Interstitial ordering on the simple cubic lattice, with a hard core, V₆, V₇, V₈ and V₈′

The infinite simple cubic lattice consists of the integer points (x, y, z), with metric R² = x² + y² + z². Each site has an occupation n = 0 or 1, and H = Σ V nᵢnⱼ, counting each pair once, with couplings labelled by symmetry class. No two particles may form a pair of class 1, 2, 3, 4 or 5. The particles model guest atoms in the large cages of a perovskite framework, ignoring any lower symmetry of the host.

class | R² | example | pairs per site
1 | 1 | (0,0,0) to (1,0,0) | 3
2 | 2 | (0,0,0) to (1,1,0) | 6
3 | 3 | (0,0,0) to (1,1,1) | 4
4 | 4 | (0,0,0) to (2,0,0) | 3
5 | 5 | (0,0,0) to (2,1,0) | 12
6 | 6 | (0,0,0) to (2,1,1) | 12
7 | 8 | (0,0,0) to (2,2,0) | 6
8 | 9 | (0,0,0) to (2,2,1) | 12
8′ | 9 | (0,0,0) to (3,0,0) | 3

Bound the least energy per site E₀ at each filling θ from 0 to close packing, for (V₆, V₇, V₈, V₈′) = (20, −12, −10, 7), (8, 6, 3, 5) and (4, 2, 3, −1).

With spatial averages θ = ⟨n⟩ and P = ⟨nᵢnⱼ⟩, the energy per site is E = 12V₆P₆ + 6V₇P₇ + 12V₈P₈ + 3V₈′P₈′. An inequality that holds in every state of a small cluster can be averaged over all the cluster's symmetry images. That makes it a linear constraint on these moments in any configuration, periodic or not. Below, a, b, c, … are the values on a cluster's sites, in order, and brackets give the classes of their pairs. Coexisting domains of two structures attain the chord between their points (θ, E). Kanamori's method proves a chord to be E₀ by writing E minus the chord as a sum of nonnegative terms.

For (20, −12, −10, 7), E = 240P₆ − 72P₇ − 120P₈ + 21P₈′. A search of periodic cells suggests these structures, with moments (θ, P₆, P₇, P₈, P₈′):
I: the empty lattice; (0, 0, 0, 0, 0); E = 0
II: particles only at (0,0,0), with periods (2,2,0), (2,0,2), (0,2,2) (16-site cell); (1/16, 0, 1/16, 0, 0); E = −9/2
III: particles only where 3x + 5y − z ≡ 0 mod 12 (12-site cell); (1/12, 1/36, 1/72, 0, 0); E = 17/3

On the 16-site cluster a (0,0,−1), b (1,0,−1), c (0,1,−1), d (1,1,−1), e (−1,−1,0), f (2,−1,0), g (0,0,0), k (1,0,0), l (0,1,0), m (1,1,0), o (−1,2,0), p (2,2,0), r (0,0,1), s (1,0,1), t (0,1,1), u (1,1,1), add these lines, whose means follow the arrows:
  2(e + f + o + p) → 8θ
  −(af + ao + be + bp + ce + cp + df + do + es + et + fr + fu + or + ou + ps + pt) → −16P₆
  −2(em + fl + gp + ko) → −8P₇
  −2(ap + bo + cf + de + eu + ft + os + pr) → −16P₈
  −(ef + eo + fp + op) → −4P₈′
Over 104 allowed states the least sum is 0, so L₁ = 2θ − 4P₆ − 2P₇ − 4P₈ − P₈′ ≥ 0.
Chord I–II is exact, as E + 72θ = 36L₁ + 384P₆ + 24P₈ + 57P₈′ ≥ 0.
On the tetrahedron a (−1,−1,−1), b (1,0,0), c (0,1,0), d (0,0,1) [bc, bd, cd excluded; ab, ac, ad in class 6], the integer N = b+c+d−a has ⟨N⟩ = 2θ and ⟨N²⟩ = 4θ − 6P₆, so N(N−1) ≥ 0 gives L₂ = θ − 3P₆ ≥ 0.
On a (0,0,−1), b (1,0,−1), c (0,1,−1), d (1,1,−1), e (0,−1,0), f (1,−1,0), g (−1,0,0), k (0,0,0), l (1,0,0), m (2,0,0), o (−1,1,0), p (0,1,0), r (1,1,0), s (0,2,0), t (0,0,1), u (1,0,1), v (0,1,1), w (1,1,1), add:
  −(a + b + c + d + e + f + g + k + l + o + p + r + t + u + v + w) → −16θ
  aw + bo + bv + cf + cu + de + dg + dt + ew + fv + gw + ou → 12P₆
  fo − ms → 0, in class 7
Over 41 allowed states the least sum is −1, so L₃ = 1 − 16θ + 12P₆ ≥ 0.
Chord II–III is not proved: E − (488θ − 36) = 36L₁ + 16L₂ + 36L₃ + 24P₈ + 57P₈′ ≥ 0 falls 1 short, at moments (1/12, 1/36, 1/36, 0, 0) for which no structure was found.
Also 1/12 − θ = (1/3)L₂ + (1/12)L₃, so III is close-packed.

A linear program at fixed θ also bounds E₀, starting from the range that the one-site moment leaves each term alone (Fréchet's inequalities). The table gives its bound at the θ of II and III as larger clusters are admitted, and the worst gap there, relative to |E| = 17/3 of III.

θ | 1/16 | 1/12 | gap
each term alone (Fréchet) | −12 | −16 | 382%
plus L on ≤ 4 sites | −12 | −16 | 382%
plus L on ≤ 16 sites | −9/2 | −6 | 206%
plus L on ≤ 18 sites | −9/2 | 14/3 | 18%

For (8, 6, 3, 5), E = 96P₆ + 36P₇ + 36P₈ + 15P₈′. The candidates are:
I: θ = 0, E = 0
IV: particles only at (0,0,0), with periods (3,−1,0), (1,0,3), (0,3,1) (26-site cell); (1/26, 0, 0, 0, 0); E = 0
V: particles only where 3x + 8y − z ≡ 0 mod 21 (21-site cell); (1/21, 0, 0, 1/84, 0); E = 3/7
VI: particles only where 5x − y + 3z ≡ 0 mod 14 (14-site cell); (1/14, 1/56, 0, 0, 0); E = 12/7
III: θ = 1/12, E = 19/6

Chord I–IV is exact, as E = 96P₆ + 36P₇ + 36P₈ + 15P₈′ ≥ 0.
On a (0,0,0), b (1,0,0), c (2,0,0), d (0,1,0), e (1,1,0), f (2,1,0), g (0,2,0), k (1,2,0), l (2,2,0), m (0,0,1), o (1,0,1), p (2,0,1), r (0,1,1), s (1,1,1), t (2,1,1), u (0,2,1), v (1,2,1), w (2,2,1), β (1,0,2), γ (0,1,2), ζ (1,1,2), η (2,1,2), κ (1,2,2), add:
  −(a + b + c + d + e + f + g + k + l + m + o + p + r + s + t + u + v + w + β + γ + ζ + η + κ) → −23θ
  at + av + aζ + bu + bw + bγ + bη + cr + cv + cζ + dp + dw + dβ + dκ + fm + fu + fβ + fκ + go + gt + gζ + km + kp + kγ + kη + lo + lr + lζ + mη + mκ + pγ + pκ + uβ + uη + wβ + wγ → 36P₆
  al + bκ + cg + dη + fγ + kβ + mw + pu → 8P₇
  aw + aη + aκ + cu + cγ + cκ + gp + gβ + gη + lm + lβ + lγ → 12P₈
Over 90 allowed states the least sum is −1, so L₄ = 1 − 23θ + 36P₆ + 8P₇ + 12P₈ ≥ 0.
Chord IV–V is not proved: E − ((234/5)θ − 234/115) = (234/115)L₄ + (2616/115)P₆ + (2268/115)P₇ + (1332/115)P₈ + 15P₈′ ≥ 0 falls 27/115 short, at moments (1/23, 0, 0, 0, 0) for which no structure was found.
Chord V–VI is not proved: E − (54θ − 54/23) = (54/23)L₄ + (264/23)P₆ + (396/23)P₇ + (180/23)P₈ + 15P₈′ ≥ 0 falls 33/161 short.
On a (0,0,0), b (2,0,0), c (0,2,0), d (2,2,0), e (1,1,2) [ab, ac, bd, cd excluded; ae, be, ce, de in 6; ad, bc in 7], N = a+b+c+d−e has ⟨N⟩ = 3θ and ⟨N²⟩ = 5θ − 8P₆ + 4P₇, so N(N−1) ≥ 0 gives L₅ = θ − 4P₆ + 2P₇ ≥ 0.
On a (0,0,0), b (1,0,0), c (2,0,0), d (0,1,0), e (1,1,0), f (2,1,0), g (0,2,0), k (1,2,0), l (2,2,0), m (0,0,1), o (1,0,1), p (2,0,1), r (0,1,1), s (1,1,1), t (2,1,1), u (0,2,1), v (1,2,1), w (2,2,1) [129 pairs excluded; at, av, bu, bw, cr, cv, dp, dw, fm, fu, go, gt, km, kp, lo, lr in 6; al, cg, mw, pu in 7; aw, cu, gp, lm in 8], N = a+b+c+d+e+f+g+k+l+m+o+p+r+s+t+u+v+w has ⟨N⟩ = 18θ and ⟨N²⟩ = 18θ + 32P₆ + 8P₇ + 8P₈, so (N−1)(N−2) ≥ 0 gives L₆ = 1 − 18θ + 16P₆ + 4P₇ + 4P₈ ≥ 0.
Chord VI–III is exact, as E − (122θ − 7) = 4L₅ + 7L₆ + 8P₈ + 15P₈′ ≥ 0.

For (4, 2, 3, −1), E = 48P₆ + 12P₇ + 36P₈ − 3P₈′. The candidates are:
I: θ = 0, E = 0
VII: particles only at (0,0,0), with periods (3,0,0), (0,3,0), (0,0,3) (27-site cell); (1/27, 0, 0, 0, 1/27); E = −1/9
VI: θ = 1/14, E = 6/7
III: θ = 1/12, E = 3/2

On a (0,0,−1), b (1,0,−1), c (0,1,−1), d (0,−1,0), e (1,−1,0), f (−1,0,0), g (2,0,0), k (−1,1,0), l (1,1,0), m (0,2,0), o (0,−1,1), p (−1,0,1), r (1,0,1), s (0,1,1), t (0,0,2), add:
  g + m + t → 3θ
  −(bm + cg + et + go + gs + kt + lt + mp + mr) → −9P₆
  bp + co + ek − (gm + gt + mt) → 0, in class 7
  −(at + dm + fg) → −3P₈′
Over 70 allowed states the least sum is 0, so L₇ = θ − 3P₆ − P₈′ ≥ 0.
Chord I–VII is exact, as E + 3θ = 3L₇ + 57P₆ + 12P₇ + 36P₈ ≥ 0.
Chord VII–VI is not proved: E − ((366/13)θ − 405/299) = (405/299)L₄ + 3L₇ + (2463/299)P₆ + (348/299)P₇ + (5904/299)P₈ ≥ 0 falls 60/299 short, at moments (1/23, 0, 0, 0, 1/23) for which no structure was found.
On a (1,1,−1), b (0,0,0), c (1,0,0), d (2,0,0), e (0,1,0), f (1,1,0), g (2,1,0), k (0,2,0), l (1,2,0), m (2,2,0), o (0,0,1), p (1,0,1), r (2,0,1), s (0,1,1), t (1,1,1), u (2,1,1), v (0,2,1), w (1,2,1), β (2,2,1), γ (1,1,2), add:
  −(b + c + d + e + f + g + k + l + m + o + p + r + s + t + u + v + w + β) → −18θ
  bu + bw + cv + cβ + ds + dw + er + eβ + go + gv + kp + ku + lo + lr + mp + ms → 16P₆
  bm + dk + oβ + rv → 4P₇
  bβ + dv + kr + mo → 4P₈
  −aγ → −P₈′
Over 58 allowed states the least sum is −1, so L₈ = 1 − 18θ + 16P₆ + 4P₇ + 4P₈ − P₈′ ≥ 0.
Chord VI–III is exact, as E − (54θ − 3) = 3L₈ + 24P₈ ≥ 0.

The searches whose results were kept took 4 s.